Energy bounds for the spin-½ Heisenberg chain with nickel-mean bonds

An infinite chain has spins Sₙ of length ½ (ħ = 1). A bond of type A adds 0.5 Sₙ·Sₙ₊₁ to H, and one of type B adds Sₙ·Sₙ₊₁. The letters are those of the infinite word that A → ABBB, B → A generates. Bound the ground-state energy per site, e.

Bounds are rounded outwards (lower ones down, upper ones up). Gaps come from the printed bounds.

The word begins ABBBAAAABBBABBBABBBABBBA. The letter counts transform by [[1, 1], [3, 0]], with leading eigenvalue (1 + √13)/2, so A and B have frequencies (−1 + √13)/6 and (7 − √13)/6. Counting longer words in the substituted ones gives theirs likewise. Share each term equally among the windows of three spins that hold it. H is the sum of the windows' operators, so e is at least the mean of their lowest levels.

bonds | frequency | operator | lowest level
AA | (−5 + 2√13)/9 | 0.25 S₁·S₂ + 0.25 S₂·S₃ | −0.25
AB | (7 − √13)/18 | 0.25 S₁·S₂ + 0.5 S₂·S₃ | −(3 + 2√3)/16 ≈ −0.4040
BA | (7 − √13)/18 | 0.5 S₁·S₂ + 0.25 S₂·S₃ | −(3 + 2√3)/16 ≈ −0.4040
BB | (7 − √13)/9 | 0.5 S₁·S₂ + 0.5 S₂·S₃ | −0.5

So e ≥ −0.4024.

On four spins equal shares give −0.4252. Shares may depend on the word, if they still add up along the chain. These optimized and rounded ones do better:

bonds | frequency | operator | lowest level
AAA | (−10 + 4√13)/27 | 0.1 S₁·S₂ + 0.3 S₂·S₃ + 0.1 S₃·S₄ | −(5 + 2√7)/40 ≈ −0.2573
AAB | (−5 + 2√13)/27 | 0.1 S₁·S₂ + 0.4 S₂·S₃ + 0.3 S₃·S₄ | −0.4
ABB | (7 − √13)/18 | 0.4 S₂·S₃ + 0.3 S₃·S₄ | −(7 + 2√13)/40 ≈ −0.3553
BAA | (−5 + 2√13)/27 | 0.3 S₁·S₂ + 0.4 S₂·S₃ + 0.1 S₃·S₄ | −0.4
BAB | (31 − 7√13)/54 | 0.3 S₁·S₂ + 0.5 S₂·S₃ + 0.3 S₃·S₄ | −(11 + 2√31)/40 ≈ −0.5534
BBA | (7 − √13)/18 | 0.3 S₁·S₂ + 0.4 S₂·S₃ | −(7 + 2√13)/40 ≈ −0.3553
BBB | (7 − √13)/18 | 0.3 S₁·S₂ + 0.4 S₂·S₃ + 0.3 S₃·S₄ | −(5 + 2√7)/20 ≈ −0.5146

So e ≥ −0.3978.

On five spins equal shares give −0.3872. These optimized and rounded ones do better:

bonds | frequency | operator | lowest level
AAAA | (−5 + 2√13)/27 | 0.1 S₁·S₂ + 0.15 S₂·S₃ + 0.15 S₃·S₄ + 0.1 S₄·S₅ | −0.2346
AAAB | (−5 + 2√13)/27 | 0.1 S₁·S₂ + 0.2 S₂·S₃ + 0.1 S₃·S₄ + 0.05 S₄·S₅ | −0.2143
AABB | (−5 + 2√13)/27 | 0.05 S₁·S₂ + 0.1 S₂·S₃ + 0.15 S₃·S₄ + 0.05 S₄·S₅ | −0.1678
ABBB | (7 − √13)/18 | 0.2 S₁·S₂ + 0.55 S₂·S₃ + 0.45 S₃·S₄ + 0.25 S₄·S₅ | −0.6875
BAAA | (−5 + 2√13)/27 | 0.05 S₁·S₂ + 0.1 S₂·S₃ + 0.2 S₃·S₄ + 0.1 S₄·S₅ | −0.2143
BABB | (31 − 7√13)/54 | 0.05 S₁·S₂ + 0.05 S₂·S₃ + 0.15 S₃·S₄ + 0.05 S₄·S₅ | −0.1567
BBAA | (−5 + 2√13)/27 | 0.05 S₁·S₂ + 0.15 S₂·S₃ + 0.1 S₃·S₄ + 0.05 S₄·S₅ | −0.1678
BBAB | (31 − 7√13)/54 | 0.05 S₁·S₂ + 0.15 S₂·S₃ + 0.05 S₃·S₄ + 0.05 S₄·S₅ | −0.1567
BBBA | (7 − √13)/18 | 0.25 S₁·S₂ + 0.45 S₂·S₃ + 0.55 S₃·S₄ + 0.2 S₄·S₅ | −0.6875

So e ≥ −0.3746.

From above, cut the chain into blocks in symmetrized ground states, so that cut bonds average to zero. For example, open blocks have ground energies −0.375 for A, −0.750 for B, −0.808 for AAA, −1.161 for AAB, −1.286 for ABB, −1.526 for BAB and −1.616 for BBB. Optimized cuts give e ≤ −0.313 for blocks of up to 2 spins, −0.345 for 4, −0.348 for 6, −0.352 for 8, −0.354 for 10, −0.3554 for 12 and −0.3565 for 14. With up to six, the main blocks are BBB (44% of the spins), AABBB (19%) and ABBBA (19%). After 8 substitutions A and B become blocks of 1159 and 508 spins that tile the chain with the frequencies of A and B. On them, matrix-product states of bond dimension 16 have energies of at most −416.05 and −183.44, so the mean energy over the mean length gives e ≤ −0.3597.

In the optimized lower bounds below, each window may pass to the next any operator on their common spins, which can beat the shares printed above. A gap is the distance to −0.3597, as a fraction of |e| ≈ 0.3597.

spins | words | equal shares | gap | optimized | gap | time
3 | 4 | −0.4024 | 12% | −0.4024 | 12% | 0.07 s
4 | 7 | −0.4252 | 18% | −0.397 | 10% | 0.2 s
5 | 9 | −0.3872 | 7.6% | −0.374 | 4.0% | 0.3 s
6 | 10 | −0.396 | 10% | −0.371 | 3.1% | 0.5 s
7 | 11 | −0.381 | 5.9% | −0.3650 | 1.5% | 0.9 s
8 | 13 | −0.385 | 7.0% | −0.3646 | 1.4% | 5 s

Hence −0.3646 ≤ e ≤ −0.3597. The lower bound comes from the optimized windows of eight spins in this table, by a separate certificate that is not printed.